Glauber dynamics of the three-state Potts model on the star lattice 3.12.12

Every site of the star lattice 3.12.12 (each site has 2 triangle bonds and 1 linking bond) has a colour a, b or c. A configuration's weight has a factor 2 per triangle bond with equal colours, 2/3 per linking bond with equal colours and 2 per a. At rate 1 each site is redrawn given the rest. Bound the generator's least nonzero decay rate Δ, for all large periodic systems whose sides are multiples of 6 cells.

All bounds and ranges are rounded outwards (lower limits down, upper ones up). The percentage width comes from the printed bounds.

Dobrushin's bound. A one-site difference between two coupled copies heals at rate 1. It spreads to a neighbour no faster than its influence, the total variation by which it changes that neighbour's law. So Δ ≥ 1 − Σ influence. Throughout, outside neighbours are treated as independent, even if shared or adjacent, which only adds cases. A site's law, as one neighbour (the partner) changes, with one row for each value of its odds, up to symmetry:
other neighbours | odds a:b:c without the partner | odds if the partner is a, b, c | influence
triangle bond:
triangle a, linking a | 8:3:3 | 16:3:3, 8:6:3, 8:3:6 | 48/187
triangle a, linking b | 12:2:3 | 24:2:3, 12:4:3, 6:1:3 | 33/145
triangle b, linking c | 3:3:1 | 6:3:1, 3:6:1, 3:3:2 | 3/10
triangle b, linking a | 4:6:3 | 8:6:3, 4:12:3, 2:3:3 | 90/323
linking bond:
triangle aa | 8:1:1 | 16:3:3, 24:2:3, 24:3:2 | 32/319
triangle bc | 1:1:1 | 2:3:3, 3:2:3, 3:3:2 | 1/8
triangle ab | 4:2:1 | 8:6:3, 12:4:3, 6:3:1 | 52/323
Here 1 − (2·0.3 + 1·52/323) gives Δ ≥ 0.239.

Pairs. Minus the generator is a sum H of projectors hₓ = 1 − (conditional average over site x), which commute unless adjacent, so H² ≥ H + Σ{h,h′} over bonds. Also {h,h′} ≥ −c(h + h′), with c the two sites' maximal correlation given the rest. The largest distinct values:
bond | their odds without each other | joint weights | c²
triangle | 4:6:3, 4:6:3 | [[16,12,6], [12,36,9], [6,9,9]] | 0.0746
triangle | 4:6:3, 3:3:1 | [[24,12,4], [18,36,6], [9,9,6]] | 0.0810
triangle | 6:4:3, 3:1:3 | [[36,6,18], [12,8,12], [9,3,18]] | 0.0725
triangle | 3:3:1, 3:3:1 | [[18,9,3], [9,18,3], [3,3,2]] | 9/100
linking | 4:2:1, 4:2:1 | [[16,12,6], [12,4,3], [6,3,1]] | 0.0240
linking | 4:2:1, 4:1:2 | [[32,12,24], [24,4,12], [12,3,4]] | 0.0200
linking | 4:2:1, 2:4:1 | [[8,24,6], [6,8,3], [3,6,1]] | 0.0226
linking | 4:2:1, 1:1:1 | [[8,12,12], [6,4,6], [3,3,2]] | 0.0194
So c ≤ 0.3 on triangle bonds and 0.155 on linking bonds. Then 1 − (2·0.3 + 1·0.155) gives Δ ≥ 0.245.

The coefficient of h may depend on the other sites, which h leaves alone. An exact check shows {h,h′} + ah + a′h′ ≥ 0 with these a, listed by the site's odds without its partner, for partner a, b, c:
linking bond: 8:1:1 → 0.1, 0.14, 0.14; 4:2:1 → 0.15, 0.22, 0.11; 4:1:2 → 0.15, 0.11, 0.22; 2:4:1 → 0.12, 0.2, 0.09; 1:1:1 → 0.09, 0.18, 0.18; 2:1:4 → 0.12, 0.09, 0.2
triangle bond: 8:3:3 → 0.29, 0.23, 0.23; 12:2:3 → 0.26, 0.12, 0.21; 12:3:2 → 0.26, 0.21, 0.12; 4:6:3 → 0.29, 0.27, 0.29; 6:4:3 → 0.33, 0.23, 0.25; 6:3:4 → 0.33, 0.25, 0.23; 3:3:1 → 0.34, 0.29, 0.24; 4:3:6 → 0.29, 0.29, 0.27; 3:1:3 → 0.34, 0.24, 0.29
Over its bonds, a site's a add up, for example, to 0.1 + 2·0.29 = 0.68 amid triangle aa, linking a; 0.15 + 0.23 + 0.29 = 0.67 amid triangle ab, linking a; 0.22 + 0.12 + 0.33 = 0.67 amid triangle ab, linking b; 0.11 + 0.21 + 0.34 = 0.66 amid triangle ab, linking c; 0.15 + 0.23 + 0.29 = 0.67 amid triangle ac, linking a; 0.11 + 0.21 + 0.34 = 0.66 amid triangle ac, linking b; 0.22 + 0.12 + 0.33 = 0.67 amid triangle ac, linking c. The largest possible sum is 0.68, so Δ ≥ 0.32.

Clusters. A semidefinite program shares the products in H² among the bonds and the connected sets of k sites, so that each set's Σb{h,h′} + Σah is ≥ 0 for every boundary. Then Δ ≥ 1 − Σa, summed over the sets that contain a site.
k | shapes | boundary cases | Δ ≥ (each a constant) | Δ ≥ (each a depends on the neighbours) | unknowns in the latter | seconds
2 | 2 | 66 | 0.245 | 0.347 | 45 | 0.09
3 | 2 | 238 | 0.342 | 0.373 | 139 | 4
Without the positive products of non-neighbours, k = 3 gives 0.371.

Upper bound. Δ ≤ ⟨H²⟩/⟨H⟩ for any test function. Take Σεₓuₓ, with u = 1, 0, 0 on a, b, c and ε changing sign across linking bonds only. With dₓ = hₓuₓ, the ratio is 1 + 2Σ_bonds Re(ε*ε′)⟨dd′⟩/Σ_sites |ε|²⟨d²⟩. Each average lies between its extremes over all boundary conditions of a surrounding patch:
patch | ⟨d²⟩ | ⟨dd′⟩ triangle | ⟨dd′⟩ linking | Δ ≤
6 sites (0.02 s) | 0.193 to 0.205 | −0.0511 to −0.0468 | 0.0232 to 0.0246 | 0.431
10 sites (0.06 s) | 0.199 to 0.203 | −0.0503 to −0.0489 | 0.0236 to 0.0244 | 0.402
12 sites (0.2 s) | 0.2 to 0.203 | −0.0502 to −0.0493 | 0.0237 to 0.0243 | 0.398
Per cell, the last is 1 + (−12·0.0493 − 6·0.0237)/(6·0.203). So 0.373 ≤ Δ ≤ 0.398, a width of 6.3% of the upper bound.